Second-order bounds on the π population of C1 in the triaminocyclopropenyl cation

The triaminocyclopropenyl cation, C₃H₆N₃⁺, is the planar ring C(NH₂)–C(NH₂)–C(NH₂), numbered 1 to 3 in that order, with N4 on C1, N5 on C2 and N6 on C3. The ring atoms lie on a circle in the yz plane, with z pointing from its centre to C1 and numbers increasing from +z towards +y, and outside bonds are radial (120° angles within substituents). Its bonds, and their symmetric copies, are C1–C2 = 1.39, C1–N4 = 1.33 and N–H = 1.01 Å. Ĥ is the Coulomb Hamiltonian of 8 π electrons (36 more are frozen) in 6 orbitals: π₁² π₂² π₃² π₄² of Hartree–Fock (RHF) in cc-pVDZ, and the 2 virtual π combinations closest to the STO-3G space. Its rounded integrals define a finite-basis problem, not the continuum one. Energies are in Eh, with totals counted from E(RHF) = −280.214 Eh. The Fock levels are π₁ −0.786, π₂ −0.662, π₃ −0.662, π₄ −0.499, π₅ 0.117 and π₆ 0.117. Percentages are uncertified weights of vectors in excitations i → a of the RHF determinant (only the largest are listed).

ψ is the lowest of 57 ¹A₁ states (in C₂v), and A is the π population of C1, the number of electrons in its atomic orbital. Operators are projected on these states. Atomic orbitals are the valence STO-3G functions, projected on the active orbitals and Löwdin-orthogonalized. Enclose ⟨A⟩ in ψ with a width quadratic in the error of the trial states φ: the normalized Møller–Plesset wavefunctions through a given order. A sharp floor under the second level may be used. Bounds are rounded outwards. Widths are taken from the printed bounds; other table entries, intermediate steps and diagnostics use unrounded values.

As exceptions, shares of the width and ratios quoted in the text come from the printed numbers. The bound s on the sine of φ's angle to ψ is rounded up.

The one-electron matrix of A has the rounded eigenvalues 0 (×5), 1. Filling the unrounded ones from either end with 4 pairs gives A₋ = 0 ≤ A ≤ A₊ = 2. The second ¹A₁ level (86% π₄ → π₆), rounded down, is β = 0.336. A verified Cholesky factorization of Ĥ − β plus a rank-one term proves that only ψ lies below it (this step needs the whole matrix, and is not timed below). Let E and a be the means in φ, r = (Ĥ − E)φ, σ = ‖r‖ and f = (A − a)φ. By Temple and Eckart, the sine of φ's angle to ψ is at most s = σ/√(σ² + (β − E)²).

For x ⊥ φ, subtracting [Ĥ, |x⟩⟨φ| − |φ⟩⟨x|] from A leaves ⟨A⟩ unchanged since ψ is an eigenstate (the hypervirial theorem). In φ, the mean becomes a′ = a − 2⟨r, x⟩ and the spread ρ = ‖f − Kx‖, where K is Ĥ − E projected off φ. Splitting ψ along and across φ then puts ⟨A⟩ between a′ ∓ 2sρ + s²(A∓ − a′ ∓ 2σ‖x‖), and solving Kx ≈ f removes the term linear in s.

Order 3 has E = −0.0266 and σ = 0.008170, so s = 0.008170/√(0.008170² + 0.3626²) ≈ 0.0226. It has a = 0.89758, ‖f‖ = 0.6460 and ⟨r, f⟩ = −0.000471. On f, K has mean 0.56365 and root mean square 0.57648, so the best multiple is x = (0.56365/0.57648²) f = 1.70 f, with ρ = 0.6460×√(1 − (0.56365/0.57648)²) ≈ 0.136. With x minimizing ρ among m vectors f, Kf, …:
m | ms | ρ | ‖x‖ | a′ | 2sρ | lower | upper
0 | – | 0.646 | 0 | 0.89758 | 0.0291 | 0.868 | 0.928
1 | 0.7 | 0.136 | 1.10 | 0.89918 | 0.00611 | 0.892 | 0.906
2 | 2 | 0.0616 | 1.18 | 0.89956 | 0.00277 | 0.8963 | 0.9030
4 | 3 | 0.0111 | 1.22 | 0.89962 | 0.000499 | 0.8986 | 0.9007
8 | 4 | 0.000562 | 1.23 | 0.89958 | 2.53×10⁻⁵ | 0.8990 | 0.9002
16 | 5 | 1.17×10⁻⁷ | 1.23 | 0.89958 | 5.26×10⁻⁹ | 0.8991 | 0.9002

At m = 8 the bounds are 0.89958 − 2.53×10⁻⁵ − 0.000507×(0.900 + 0.020) and 0.89958 + 2.53×10⁻⁵ + 0.000507×(1.100 + 0.020). The two terms in ρ are then 4.2% of the width, against 97% at m = 0. The last x is 35% π₁ → π₆, 34% π₄ → π₆ and 25% π₃ → π₆, and its largest contributions to a′ − a are 0.0013 (π₃ → π₆), 0.00036 (π₄² → π₆²) and −0.00035 (π₁ π₄ → π₅²).

Diagonalization gives 0.8995859, from which these errors are counted. Each row uses the first m within 15% of its best width, and the last column divides its width by 0.0142, the distance from RHF's 0.8854 to the uncertified true 0.8996 (A₋ or A₊ marks a bound no better than that):
φ | dimension | σ | s | error of a | of the last a′ | width at m = 0 | m used | lower | upper | relative width
RHF | 1 | 0.171 | 0.454 | −0.014 | −0.0011 | 1.8 | 4 | 0.58 | 1.26 | 48
order 1 | 25 | 0.0522 | 0.144 | −0.012 | 6.2×10⁻⁶ | 0.44 | 8 | 0.878 | 0.926 | 3.4
order 2 | 57 | 0.0194 | 0.0535 | −0.0049 | −2.2×10⁻⁵ | 0.15 | 8 | 0.8967 | 0.9030 | 0.44
order 3 | 57 | 0.00817 | 0.0226 | −0.0020 | −5.1×10⁻⁶ | 0.060 | 8 | 0.8990 | 0.9002 | 0.085
order 4 | 57 | 0.00362 | 0.00998 | −0.00082 | −9.3×10⁻⁷ | 0.027 | 8 | 0.89948 | 0.89971 | 0.016
order 6 | 57 | 0.000707 | 0.00195 | −0.00014 | −2.8×10⁻⁸ | 0.0051 | 16 | 0.8995824 | 0.8995901 | 0.00054

From order 1 to order 6, s falls 74-fold, the plain width 86-fold and the corrected one 6200-fold. The RHF value, 0.885363401, is first excluded by order 2, and order 6 proves that correlation in this space raises ⟨A⟩ by 0.0142189 to 0.0142267. Of the uncertified shift, 0.0142, changes of occupation (chiefly π₁ −0.016, π₂ −0.007, π₄ −0.022, π₅ +0.025 and π₆ +0.025) supply 0.0076. The other 0.0066 is off-diagonal, A_pq times the density matrix, with its largest terms from π₃–π₆ (2×0.247×0.0227 ≈ 0.011) and π₁–π₄ (2×0.153×(−0.0149) ≈ −0.0046).